Cutting a C₂₀H₁₄ hydrocarbon with four hexagons into fragments: lower bounds in the Hubbard model

The molecule is C₂₀H₁₄, with the SMILES C=CC1=C2C=C3C(=C)C=CC=C3C3=CC=CC(=C23)C=C1. Its 20 carbons, numbered in that order, have one π orbital each, and the 23 bonds are 1–2–…–8, 9–10–…–18, 19–20, 3–20, 4–18, 6–12, 7–9, 13–18 and 17–19. The Hamiltonian is H = −t Σ hᵢⱼ + U Σ nᵢ↑nᵢ↓, where hᵢⱼ = Σσ (c†ᵢσ cⱼσ + h.c.) hops along a bond. Here t = 1 and U = 8, so energies are in units of t.

We bound E₀, the lowest energy of this finite lattice model with 20 π electrons, using interacting pieces of at most six atoms.

Bounds are rounded outwards (lower ones down, upper ones up). Gaps and percentages come from the printed numbers.

From above, the best determinant found, which breaks spin symmetry with |n↑ − n↓| up to 0.97, gives −5.621 and a matrix-product state of bond dimension 300 gives E₀ ≤ −7.219, with a hopping energy of −13.8. For a lower bound, put xᵢ = nᵢ − 1 and qᵢ = xᵢ²/2. Since Σxᵢ = 0, the on-site terms equal 8Σqᵢ. If H is cut into pieces, E₀ is at least the sum of their lowest eigenvalues, each taken over all electron numbers N and spins S (Anderson's bound).

Start with the bonds. Each term is shared equally among those of the 23 pieces that contain it. Like pieces share a row.

piece | how many | N, S | energy ≥
−h₁₂ + 8q₁ + 4q₂ | 1 | 2, 0 | −0.6056
−h₂₃ + 4q₂ + (8/3)q₃ | 9 | 2, 0 | −0.9368
−h₃₄ + (8/3)(q₃ + q₄) | 7 | 2, 0 | −1.0704
−h₇₈ + (8/3)q₇ + 8q₈ | 1 | 2, 0 | −0.6667
−h₉,₁₀ + 4(q₉ + q₁₀) | 5 | 2, 0 | −0.8285

So E₀ ≥ −0.6056 − 9×0.9368 − 7×1.0704 − 0.6667 − 5×0.8285 = −21.3388. The pieces' ground states disagree: ⟨q₇⟩ is 0.050 in {7, 8} but 0.111 in {6, 7} (the trial state has 0.049). Moving a little of a term to the piece where it contributes the higher energy raises the sum.

The next table tunes the shares, then adds a free-electron piece that spans the whole graph (its minimum is −Σ|one-electron levels|), and then lets overlapping pieces trade terms Sᵢ·Sⱼ, xᵢxⱼ and longer hops that cancel in the sum. A piece that lies inside a larger one is dropped. A linking piece is a bond that those rings miss, with its neighbours if that makes at most six.

pieces | how many | atoms in each | equal | tuned | free piece | trades | gap/hopping energy | seconds
bonds | 23 | 2 | −21.34 | −20.97 | −18.70 | −18.70 | 83% | 2.4
stars (an atom and its neighbours) | 18 | 3–4 | −11.72 | −9.16 | −9.16 | −9.04 | 13% | 3.8
connected triples | 34 | 3 | −13.30 | −11.16 | −11.16 | −11.09 | 28% | 6.9
hexagons with linking pieces | 6 | 4–6 | −9.81 | −9.28 | −9.28 | −9.18 | 14% | 10
connected sets of four | 59 | 4 | −12.91 | −8.87 | −8.87 | −8.57 | 9.8% | 85
bonds with all their neighbours | 21 | 4–6 | −11.19 | −8.36 | −8.36 | −8.12 | 6.5% | 51

For the bonds with all their neighbours, the three steps remove 71%, 0% and 6% of the equal shares' gap. The stars end above the hexagons with linking pieces, although the latter have up to six atoms.

Here is a whole certificate on the stars, with the shares from the column “tuned” rounded. A piece's slack is its mean in the trial state less its bound.

piece | copies | N, S | energy ≥ | slack
−h₁₂ − 0.5h₂₃ + 8q₁ + 7.4q₂ − 0.1q₃ | 1 | 2, 0 or 4, 0 | −0.606 | 0.026
−0.5(h₂₃ + h₃₄) − 0.6h₃,₂₀ + 0.6q₂ + 7.8q₃ − 0.1q₄ + 1.1q₂₀ | 1 | 4, 1 | −0.611 | 0.170
−0.5(h₃₄ + h₄,₁₈) − 0.7h₄₅ + 0.4q₃ + 7.9q₄ + 1.8q₅ + 0.1q₁₈ | 1 | 4, 1 | −0.647 | 0.181
−0.4h₃,₂₀ − 0.5h₁₉,₂₀ − 0.1q₃ + 1.3q₁₉ + 5.8q₂₀ | 1 | 2, 0 or 4, 0 | −0.390 | 0.076
−0.3(h₄₅ + h₅₆) − 0.1q₄ + 4.4q₅ + 0.5q₆ | 1 | 2, 0 or 4, 0 | −0.256 | 0.074
−0.5(h₄,₁₈ + h₁₃,₁₈ + h₁₇,₁₈) + 0.3q₄ + 0.4(q₁₃ + q₁₇) + 7.6q₁₈ | 1 | 4, 1 | −0.573 | 0.167
−0.7h₅₆ − 0.4h₆₇ − 0.5h₆,₁₂ + 1.8q₅ + 7.5q₆ − 0.1q₇ + 0.3q₁₂ | 1 | 3, 1/2 or 5, 1/2 | −0.643 | 0.166
−0.6(h₆₇ + h₇₉) − h₇₈ − 0.1q₆ + 8.2q₇ + 8q₈ + q₉ | 1 | 4, 1 | −0.780 | 0.080
−0.5(h₆,₁₂ + h₁₂,₁₃) − 0.6h₁₁,₁₂ + 0.1q₆ + 1.4q₁₁ + 7.7q₁₂ + 0.3q₁₃ | 1 | 4, 1 | −0.606 | 0.158
−0.4(h₇₉ + h₉,₁₀) − 0.1q₇ + 5.7q₉ + 0.7q₁₀ | 1 | 3, 1/2 | −0.341 | 0.083
−0.6h₉,₁₀ − 0.5h₁₀,₁₁ + 1.3q₉ + 6.4q₁₀ + 0.5q₁₁ | 1 | 3, 1/2 | −0.493 | 0.088
−0.5h₁₀,₁₁ − 0.4h₁₁,₁₂ + 0.9q₁₀ + 6.1q₁₁ − 0.1q₁₂ | 1 | 2, 0 or 4, 0 | −0.400 | 0.104
−0.5(h₁₂,₁₃ + h₁₃,₁₈) − 0.6h₁₃,₁₄ + 0.1q₁₂ + 7.4q₁₃ + 1.4q₁₄ + 0.4q₁₈ | 1 | 4, 1 | −0.619 | 0.162
−0.4h₁₃,₁₄ − 0.5h₁₄,₁₅ − 0.1q₁₃ + 5.9q₁₄ + 0.9q₁₅ | 1 | 2, 0 or 4, 0 | −0.409 | 0.098
−0.5h₁₄,₁₅ − 0.6h₁₅,₁₆ + 0.7q₁₄ + 6.3q₁₅ + q₁₆ | 1 | 3, 1/2 | −0.506 | 0.096
−0.4(h₁₅,₁₆ + h₁₆,₁₇) + 0.8q₁₅ + 5.7q₁₆ − 0.1q₁₇ | 1 | 3, 1/2 | −0.335 | 0.076
−0.6(h₁₆,₁₇ + h₁₇,₁₉) − 0.5h₁₇,₁₈ + 1.3q₁₆ + 7.8q₁₇ − 0.1q₁₈ + 1.1q₁₉ | 1 | 4, 1 | −0.645 | 0.156
−0.4h₁₇,₁₉ − 0.5h₁₉,₂₀ − 0.1q₁₇ + 5.6q₁₉ + 1.1q₂₀ | 1 | 2, 0 or 4, 0 | −0.411 | 0.091

So E₀ ≥ −0.606 − 0.611 − 0.647 − 0.390 − 0.256 − 0.573 − 0.643 − 0.780 − 0.606 − 0.341 − 0.493 − 0.400 − 0.619 − 0.409 − 0.506 − 0.335 − 0.645 − 0.411 = −9.271. The slacks add up to 2.052, which is this certificate's gap, and 9% of that lies in the piece on {3, 4, 5, 18}. The best entry in the table of all the cuts gives −8.12 ≤ E₀ ≤ −7.219.